XY triangular-lattice fragment of six spins with a staggered mode

With Pauli matrices X, Y, Z, and no cut-off on the quanta, whose energy is the unit,
H = h + a†a + gV(a + a†), g = 0.3,
h = −0.5(X₁X₂ + Y₁Y₂ + X₂X₃ + Y₂Y₃ + X₂X₆ + Y₂Y₆ + X₃X₄ + Y₃Y₄ + X₃X₆ + Y₃Y₆ + X₄X₅ + Y₄Y₅ + X₄X₆ + Y₄Y₆),
V = Z₁ − Z₂ + Z₃ − Z₄ + Z₅ + Z₆.
Enclose the lowest energy E.

Bounds are rounded outwards (lower ones down, upper ones up). Gaps come from the printed numbers.

h has the lowest level −4.4404. With |A|² = A†A, dropping |a + gV|² leaves h − 0.09V² ≥ −5.340, where
V² = 6 − 2(Z₁Z₂ − Z₁Z₃ + Z₁Z₄ − Z₁Z₅ − Z₁Z₆ + Z₂Z₃ − Z₂Z₄ + Z₂Z₅ + Z₂Z₆ + Z₃Z₄ − Z₃Z₅ − Z₃Z₆ + Z₄Z₅ + Z₄Z₆ − Z₅Z₆).
The bound ignores the commutators
C = [h, V] = −2i(X₁Y₂ − Y₁X₂ − X₂Y₃ + Y₂X₃ − X₂Y₆ + Y₂X₆ + X₃Y₄ − Y₃X₄ − X₄Y₅ + Y₄X₅ − X₄Y₆ + Y₄X₆),
D = [V, C] = 8(X₁X₂ + Y₁Y₂ + X₂X₃ + Y₂Y₃ + X₂X₆ + Y₂Y₆ + X₃X₄ + Y₃Y₄ + X₄X₅ + Y₄Y₅ + X₄X₆ + Y₄Y₆),
C†C = 48 − 8(Z₁Z₂ − X₁X₃ − Y₁Y₃ − X₁X₆ − Y₁Y₆ + Z₂Z₃ + Z₂Z₆ + Z₃Z₄ − X₃X₅ − Y₃Y₅ + Z₄Z₅ + Z₄Z₆ − X₅X₆ − Y₅Y₆) + 16(X₂X₄ + Y₂Y₄ + X₃X₆ + Y₃Y₆) + 8(X₁Y₂X₃Y₄ − X₁Y₂Y₃X₄ − Y₁X₂X₃Y₄ + Y₁X₂Y₃X₄ − X₁Y₂X₄Y₅ + X₁Y₂Y₄X₅ + Y₁X₂X₄Y₅ − Y₁X₂Y₄X₅ − X₁Y₂X₄Y₆ + X₁Y₂Y₄X₆ + Y₁X₂X₄Y₆ − Y₁X₂Y₄X₆ + X₂Y₃X₄Y₅ − X₂Y₃Y₄X₅ − Y₂X₃X₄Y₅ + Y₂X₃Y₄X₅ − X₂X₃Y₄Y₆ − X₂Y₃Y₄X₆ − Y₂X₃X₄Y₆ − Y₂Y₃X₄X₆ + X₂X₄Y₅Y₆ − X₂Y₄X₅Y₆ − Y₂X₄Y₅X₆ + Y₂Y₄X₅X₆) + 16(X₂Y₃X₄Y₆ + Y₂X₃Y₄X₆).

Eigenstates have ⟨[H, Va]⟩ = ⟨(C − V)a − gV²⟩ = 0. Adding cg times this and its adjoint turns the square into |a + g(1 − c)V − gcC|², and leaves h − g²[(1 + c²)V² − c(1 − c)D + c²C†C]. Its lowest level, a lower bound on E for any c, is at least −5.148 at c = 0.05, −5.032 at 0.1, −4.995 at 0.15, −5.041 at 0.2 and −5.179 at 0.25 (near the best of eleven values tried, 20 ms in all). For c = 0.15 the operator is
h − 0.092025V² + 0.011475D − 0.002025C†C.

The adiabatic bound works with the coordinate q = (a + a†)/2 instead. The zero-point energy of an oscillator of frequency κ gives a†a ≥ (1 − κ²)q² − (1 − κ)/2, and what is left can be minimized at each q. The lowest level of h + 0.6qV is concave in q, so it lies above its chords, and its slope is at most 3.6 in size. At q = 0, ±0.4, …, ±2.4 it is at least −4.441, −4.57, −5.276, −6.205, −7.281, −8.459, −9.707. With κ = 0.15 the worst piece is −2.977 − 2.69q + 0.9775q² − 0.425, at q ≈ 1.376, so E ≥ −5.253. A finer and wider grid gives −5.237 at κ = 0.15, and a coherent state at q = 1.3 gives E ≤ −4.771.

Ritz gives −4.592 with 1 quantum, −4.624 with 2, −4.800 with 4 and −4.8739 with 8. From below, E ≥ x if every 64×64 pivot Fₙ = h + n − x − (n + 1)g²VFₙ₊₁⁻¹V is positive, where a completed square shows Fₙ ≥ n/2 for large n. With that and Ritz at 25 quanta, E is in [−4.8755235, −4.8755234] (0.1 s). Relative to the shift from h's level (≈ 0.435) the gaps are 107% (square), 27% (commutator) and 83% (adiabatic).

uncertified means | h | V² | D | C†C
lowest level at c = 0 | −3.54 | 20.00 | 51.01 | 88.75
at c = 0.15 | −3.32 | 22.17 | 48.07 | 92.46
Ritz state, with ⟨a†a⟩ ≈ 1.6 | −3.15 | 22.67 | 45.51 | 101.21

As g varies, with the lower bounds on the left:
g | square | commutator (c) | adiabatic (κ) | E | coherent state
0.075 | −4.485 | −4.458 (0.15) | −4.466 (0.95) | [−4.451, −4.450] | −4.440
0.15 | −4.621 | −4.513 (0.15) | −4.531 (0.82) | [−4.481, −4.480] | −4.440
0.225 | −4.858 | −4.611 (0.15) | −4.691 (0.5) | [−4.538, −4.537] | −4.440
0.3 | −5.340 | −4.995 (0.15) | −5.237 (0.15) | [−4.876, −4.875] | −4.771
0.45 | −8.303 | −8.062 (0.1) | −8.438 (0.05) | [−7.972, −7.971] | −7.945
0.6 | −13.513 | −13.369 (0.05) | −13.821 (0) | [−13.328, −13.327] | −13.317